Gap of a valence-bond solid of spin 3

An infinite chain repeats the sites A, B, C, of spins 3, 3, 3. H = Σhᵢ has P(4) + 2P(5) + 3P(6) on AB, 3P(4) + P(5) + 3P(6) on BC and 3P(4) + P(5) + 3P(6) on CA, where P(J) projects two neighbours on total spin J. Bound the bulk gap Δ.

All bounds are rounded outwards (lower ones down, upper ones up). The percentage width comes from the printed bounds, as does the percentage after “at least”, which is rounded down.

The ground state Ω has n = 3, 3, 3 spin-½ singlets on AB, BC, CA, which caps J at 3, 3, 3, and is unique by the AKLT argument. With x = Sᵢ·Sᵢ₊₁:
AB: J = 0, 1, 2, 3, 4, 5, 6 has x = −12, −11, −9, −6, −2, 3, 9, so h = (x + 12)(x + 11)(x + 9)(x + 6)(35x² − 497x + 1836)/7484400
BC, CA: J = 0, 1, 2, 3, 4, 5, 6 has x = −12, −11, −9, −6, −2, 3, 9, so h = (x + 12)(x + 11)(x + 9)(x + 6)(7x² − 85x + 207)/340200

Upper bounds. The single mode ΣuᵢSᵢᶻΩ is orthogonal to Ω. Sᵢᶻ raises a bond's total spin J by at most 1, so the bond costs K|uᵢ − uᵢ₊₁|², with K the product of the top J's probability, the mean squared matrix element and the first penalty. Correlations are ⟨SᵢᶻSⱼᶻ⟩ = (Sᵢ+1)(Sⱼ+1)/3 times −n/(n+2) for each bond between.
bond | J: probability | squared element | K | −n/(n+2)
AB | 0: 1/7, 1: 12/35, 2: 12/35, 3: 6/35 | 3 → 4: 11/7 | 66/245 | −3/5
BC | 0: 1/7, 1: 12/35, 2: 12/35, 3: 6/35 | 3 → 4: 11/7 | 198/245 | −3/5
CA | 0: 1/7, 1: 12/35, 2: 12/35, 3: 6/35 | 3 → 4: 11/7 | 198/245 | −3/5
For uᵢ = (−1)ⁱ a cell has energy 264/35 and squared norm 60, so Δ ≤ 22/175. Multiplying uᵢ by 5, 5, −2 on A, B, C changes these to 1452/35 and 440, so Δ ≤ 33/350. Optimizing a plane wave that alters Ω's matrix-product tensors on 1, 2 sites (36, 228 parameters, 0.1 s) gives Δ ≤ 33/350, 0.0618 at a phase per cell of π. On 1 site, waves with Sᶻ = 0, 1, 2 give 33/350, 33/350, 0.247.

On three sites the penalized spins of the two bonds overlap by 6j symbols. The lowest sectors of h₁ + h₂ with several states in which both bonds can be penalized:
sites | total spin | bond spins | overlaps | least nonzero level
ABC | 2 | 4,5 × 4,5 | [[1/2,1/7], [1/7,1/42]] | 0.6172
ABC | 3 | 4,5,6 × 4,5,6 | [[97/154,17√11/154,3√13/154], [17√11/154,3/28,√143/924], [3√13/154,√143/924,1/924]] | 0.2487
ABC | 4 | 4,5,6 × 4,5,6 | [[9/22,13√429/462,√195/66], [13√429/462,23/84,√55/132], [√195/66,√55/132,1/132]] | 0.04583
ABC | 5 | 4,5,6 × 4,5,6 | [[−23/154,2√11/11,3√10/22], [2√11/11,1/2,√110/66], [3√10/22,√110/66,1/33]] | 0.6128
BCA | 2 | 4,5 × 4,5 | [[1/2,1/7], [1/7,1/42]] | (588E² − 1456E + 825)(588E² − 3248E + 2673) = 0, E = (52 − √229)/42
BCA | 3 | 4,5,6 × 4,5,6 | [[97/154,17√11/154,3√13/154], [17√11/154,3/28,√143/924], [3√13/154,√143/924,1/924]] | (8232E³ − 41160E² + 53900E − 14157)(8232E³ − 74088E² + 189140E − 123519) = 0, E = 0.3493
BCA | 4 | 4,5,6 × 4,5,6 | [[9/22,13√429/462,√195/66], [13√429/462,23/84,√55/132], [√195/66,√55/132,1/132]] | (1176E³ − 6440E² + 8580E − 429)(1176E³ − 10024E² + 24204E − 15015) = 0, E = 0.05201
BCA | 5 | 4,5,6 × 4,5,6 | [[−23/154,2√11/11,3√10/22], [2√11/11,1/2,√110/66], [3√10/22,√110/66,1/33]] | (84E² − 576E + 871)(84E³ − 600E² + 1135E − 546) = 0, E = 0.7416
CAB has the same least levels as ABC.
Over all sectors, listed or not, the nonzero levels are at least 0.0458 on ABC and CAB; 0.052 on BCA. As H² ≥ Σ(hᵢ + hᵢ₊₁)² − Σhᵢ², and h² is at most its largest weight times h, H² ≥ γH holds with γ, set by AB, equal to 0.0458 + 0.0458 − 3, which is not positive.

Lower bounds. Let εₘ be the least nonzero level of m consecutive terms with open ends. Terms more than 1 apart commute, so their products are ≥ 0, and ‖h‖ ≤ 3. Squaring the block and adding its translates, as Knabe did, then gives Δ ≥ (mεₘ − 3)/(m − 1), which no length below makes positive. More flexibly, a semidefinite program makes Σᵢⱼhᵢhⱼ/(m − |i − j|) − γΣhᵢ/m + Y⊗1 − 1⊗Y ≥ 0 on the block, where Y acts on the excited states of m − 1 terms, within each total spin. Over all translates Y cancels and only distant products are missing, so H² ≥ γH and Δ ≥ γ.
m | largest matrix | εₘ ≥ | its total spin and sites | unknowns in Y | γ | seconds
2 | 7 | 0.0458 | 4, ABC | 9 | fails (≈ −1.6) | 0.08
3 | 33 | 0.0423 | 2, CABC | 270 | fails (≈ −0.24) | 0.5
4 | 189 | 0.0498 | 4, BCABC | 8679 | 0.00337 | 139

What mattered at m = 4. Each version of that inequality is limited by a worst block state (uncertified), whose products at distance 0, 1, … add up to about the best γ, in units of its energy. With Y = 0 it has 21, 29, 29, 21% of its energy on successive terms, whereas Y forces equal shares, on average over where the block starts.
version | % of its energy in the leading parts of h | products by distance | γ
Y = 0 | AB(4): 33, BC(4): 25, CA(4): 25, AB(5): 8, the rest: 9 | 2.093, −2.741, 0.201, 0.024 | none
no products beyond distance 1 | AB(4): 21, BC(4): 17, CA(4): 17, AB(5): 15, the rest: 30 | 1.894, −2.451 | none
full | AB(4): 40, BC(4): 16, CA(4): 16, BC(5): 10, the rest: 18 | 1.7356, −2.0221, 0.2739, 0.0160 | 0.00337

So 0.00337 ≤ Δ ≤ 0.0618, a width of 95% of the upper bound. The bound from the best explicit u above is too high by at least 52%.